Nucleation of superconductivity in a film in a reversing magnetic field

The linearized Ginzburg–Landau operator H = −∂²/∂x² + (−i∂/∂y − A(x))² acts in the continuum strip, with ψ = 0 at x = 0 and ∂ψ/∂x = 0 at x = 4. The field B = A′ is 2 for 0 < x < 1, −2 for 1 < x < 3 and 0.5 for 3 < x < 4, and A(0) = 0. Enclose E, the bottom of the spectrum.

Bounds are rounded outwards (lower ones down, upper ones up), and the least values of G and the parabolas' minima are rounded down. Gaps come from the printed numbers.

Here A = 2x, −2x + 4 and ½x − 3.5 in turn. For ψ = e^(iky)f(x), the potential for f is (A − k)², with lowest level E(k).

From above, take f = −57 + 44x − 4x² on 1.5 < x < 4, and 0 elsewhere.
x | ∫f² | ∫f′² | ∫Af² | ∫A²f²
1.5 to 3 | 8523/10 | 1032 | −20457/20 | 107451/70
3 to 4 | 34403/15 | 784/3 | −237029/60 | 2877149/420
The best k is ⟨A⟩ ≈ −1.58093, with energy 0.4111 + 2.6655 − 2.4993, so E ≤ 0.578.

At k = −1.6, for any continuous F, expanding ∫(f′ + Ff)² ≥ 0 bounds E(k) by the least of G = F′ − F² + (A + 1.6)².
x | F | G | least
0 to 0.25 | −2 + 1.88x | 0.44 + 13.92x + 0.4656x² | 0.440
0.25 to 0.5 | −1.13 − 1.6x | −0.3169 + 2.784x + 1.44x² | 0.469
0.5 to 0.75 | −0.65 − 2.56x | −0.4225 + 3.072x − 2.5536x² | 0.445
0.75 to 1 | −0.77 − 2.4x | −0.4329 + 2.704x − 1.76x² | 0.511
1 to 1.25 | −3.53 + 0.36x | 19.2591 − 19.8584x + 3.8704x² | 0.483
1.25 to 1.5 | −4.73 + 1.32x | 10.3071 − 9.9128x + 2.2576x² | 0.517
1.5 to 1.75 | −5.15 + 1.6x | 6.4375 − 5.92x + 1.44x² | 0.487
1.75 to 2 | −5.22 + 1.64x | 5.7516 − 5.2784x + 1.3104x² | 0.436
2 to 2.25 | −5.22 + 1.64x | 5.7516 − 5.2784x + 1.3104x² | 0.436
2.25 to 2.5 | −5.13 + 1.6x | 6.6431 − 5.984x + 1.44x² | 0.469
2.5 to 2.75 | −4.53 + 1.36x | 12.1991 − 10.0784x + 2.1504x² | 0.443
2.75 to 3 | −3.76 + 1.08x | 18.3024 − 14.2784x + 2.8336x² | 0.465
3 to 3.25 | −2.2 + 0.56x | −0.67 + 0.564x − 0.0636x² | 0.449
3.25 to 3.5 | −2.07 + 0.52x | −0.1549 + 0.2528x − 0.0204x² | 0.451
3.5 to 3.75 | −1.93 + 0.48x | 0.3651 − 0.0472x + 0.0196x² | 0.440
3.75 to 4 | −1.93 + 0.48x | 0.3651 − 0.0472x + 0.0196x² | 0.463
The boundary term has the right sign, as F(4) = −0.01 ≤ 0, so E(−1.6) ≥ 0.436, against an uncertified estimate of 0.515.

A ranges from −2 to 2, and beyond those k the potential only rises. In between, E(k) − k² is a minimum of functions linear in k, so it's concave and lies above its chords. Fine step potentials bound E(k) at each node:
k | E(k) ≥ | parabola below E back to the last node (rounded) | its minimum
−2 | 0.653 | – | –
−1.6 | 0.515 | k² + 3.2550k + 3.1630 | 0.514 at −1.63
−1.3 | 0.597 | k² + 3.1733k + 3.0323 | 0.514 at −1.59
0 | 1.751 | k² + 2.1877k + 1.7510 | 0.554 at −1.09
2 | 2.388 | k² − 1.6815k + 1.7510 | 1.044 at 0.84
The weakest stretch, −2 to −1.6, gives E ≥ 0.514.

Finite elements at k = −1.609 give E ≤ 0.515022. Adding nodes where the bound is weakest, with each E(k) bounded to five places:
nodes | weakest k | lower | gap/max abs(B) | seconds
2 | −0.22 | −2.6 | 1.6 | 0.09
4 | −1.61 | 0.501 | 0.0070 | 0.2
7 | −1.59 | 0.51491 | 5.6e-5 | 0.3
8 | −1.61 | 0.514969 | 2.7e-5 | 0.3
With 8 nodes, the parabolas stay above the unrounded upper bound outside [−1.62, −1.6], so any minimizing k lies there.

At k = −1.609, ⟨x⟩ ≈ 3.31, ⟨(A − k)²⟩ ≈ 0.147 and E″ ≈ 1.8, and the regions hold 3.1e-5, 0.2529 and 0.7470 of the state (uncertified).